Bottom of the lowest band, from local energies, in a rectangular lattice with plane group p2gg

A particle in the infinite continuum has H = −∇² + V, where

V = −2.5 C₁ − C₂ + 1.5 C₃
C₁ = cos x cos y
C₂ = cos 2x
C₃ = sin 2x sin y

The coordinates are the phases bᵢ·r of the cell's reciprocal basis, so ∇² = ∂x² + 1.5∂y², with energies in units of ħ²b₁²/2m. Reciprocal vectors G = (h, j) have integer entries, and |G|² = h² + 1.5j². Bound the least energy E₀, which is measured from V's mean.

Bounds are rounded outwards (lower ones down, upper ones up). Percentages come from the printed numbers.

Term by term V ≥ −(2.5×1 + 1×1 + 1.5×1) = −5, and subdividing the cell proves V ≥ v = −3.51. To improve on E₀ ≥ −3.51, write H = (∇ + ∇S)†·(∇ + ∇S) + ε, with S real and periodic. Here ε = V + ∇²S − |∇S|² is the local energy of exp(−S). The first term is nonnegative and annihilates exp(−S), so min ε ≤ E₀ ≤ max ε (Barta).

Build S from C₁, C₂ and C₃. Each symmetrized wave C below has −∇²C = tC, so its coefficient in ∇Cᵢ·∇Cⱼ is that in CᵢCⱼ times (tᵢ + tⱼ − t)/2.

wave | t | size at most
C₁ | 2.5 | 1
C₂ | 4 | 1
C₃ | 5.5 | 1
C₄ = cos 2y | 6 | 1
C₅ = sin x sin 2y | 7 | 1
C₆ = cos 2x cos 2y | 10 | 1
C₇ = cos 3x cos y | 10.5 | 1
C₈ = sin 3x sin 2y | 15 | 1
C₉ = cos 4x | 16 | 1
C₁₀ = sin 4x sin y | 17.5 | 1
C₁₁ = cos 4x cos 2y | 22 | 1

C₁² = 1/4 + (1/4) C₂ + (1/4) C₄ + (1/4) C₆, so |∇C₁|² = 5/8 + (1/8) C₂ − (1/8) C₄ − (5/8) C₆
C₁C₂ = (1/2) C₁ + (1/2) C₇, so ∇C₁·∇C₂ = C₁ − C₇
C₁C₃ = (1/4) C₅ + (1/4) C₈, so ∇C₁·∇C₃ = (1/8) C₅ − (7/8) C₈
C₂² = 1/2 + (1/2) C₉, so |∇C₂|² = 2 − 2 C₉
C₂C₃ = (1/2) C₁₀, so ∇C₂·∇C₃ = −2 C₁₀
C₃² = 1/4 − (1/4) C₄ − (1/4) C₉ + (1/4) C₁₁, so |∇C₃|² = 11/8 − (5/8) C₄ + (5/8) C₉ − (11/8) C₁₁

For S = s₁C₁ + s₂C₂ + s₃C₃, ε has mean −0.625 s₁² − 2 s₂² − 1.375 s₃², and its terms include C₁ times −2.5 − 2.5 s₁ − 2 s₁s₂, C₂ times −1 − 4 s₂ − 0.125 s₁² and C₃ times 1.5 − 5.5 s₃.

The coefficients −1, −0.25 and 3/11 would make ∇²S cancel V. Tuned for a term-by-term estimate, S = −0.44 C₁ − 0.16 C₂ + 0.27 C₃ gives
ε = −0.2724375 − 1.5408 C₁ − 0.3842 C₂ + 0.015 C₃ + 0.0697625 C₄ + 0.0297 C₅ + 0.121 C₆ + 0.1408 C₇ − 0.2079 C₈ + 0.0056375 C₉ − 0.1728 C₁₀ + 0.1002375 C₁₁.
The waves add up to at most 2.7879 in size, so E₀ ≥ −3.061.

Tuned for the true minimum, S = −0.7 C₁ − 0.18 C₂ + 0.19 C₃ gives
ε = −0.4206875 − 1.002 C₁ − 0.34125 C₂ + 0.455 C₃ + 0.0838125 C₄ + 0.03325 C₅ + 0.30625 C₆ + 0.252 C₇ − 0.23275 C₈ + 0.0422375 C₉ − 0.1368 C₁₀ + 0.0496375 C₁₁.
Subdivision proves −1.340 ≤ ε ≤ 0.68 everywhere.

Since min ε is concave in S, it can be maximized numerically, and then proved by subdivision. The listed waves join S in order of their terms' sizes in the last ε above. The shortfall is measured from the upper end of −0.94107 ≤ E₀ ≤ −0.94106, which Ritz's method and a Schur complement give in 458 fully symmetric functions (the ground state is positive, so it has that symmetry).

waves in S | rounded coefficients of C₁, C₂, C₃ | E₀ ≥ | relative shortfall | time
C₁, C₂ and C₃ | −0.70, −0.17, 0.18 | −1.335 | 42% | 29 ms
+ C₆, C₇ | −0.84, −0.17, 0.19 | −1.234 | 31% | 64 ms
+ C₄, C₈, C₁₀ | −0.92, −0.23, 0.23 | −1.047 | 11% | 61 ms
+ C₅, C₉, C₁₁ | −0.92, −0.24, 0.23 | −1.036 | 10% | 0.1 s
+ 11 more from the previous row's ε | −1.0, −0.25, 0.25 | −0.962 | 2.2% | 0.2 s
+ 22 more from the previous row's ε | −1.0, −0.25, 0.26 | −0.9448 | 0.40% | 1.4 s

Add one wave to C₁, C₂ and C₃ and optimize again, for six of the eight others. C₆ with a rounded coefficient of 0.033 gives E₀ ≥ −1.241 (removing 24% of the shortfall), C₇ with 0.039 gives −1.260 (19%), C₁₀ with −0.0039 gives −1.324 (2.8%) and C₁₁ with 0.0042 gives −1.301 (8.6%). C₄ and C₈ each remove little or nothing.

Second-order perturbation theory gives −2.5²×(1/4)/2.5 − 1²×(1/2)/4 − 1.5²×(1/4)/5.5 ≈ −0.8523, which is provably too high, by about 9.4% of |E₀|.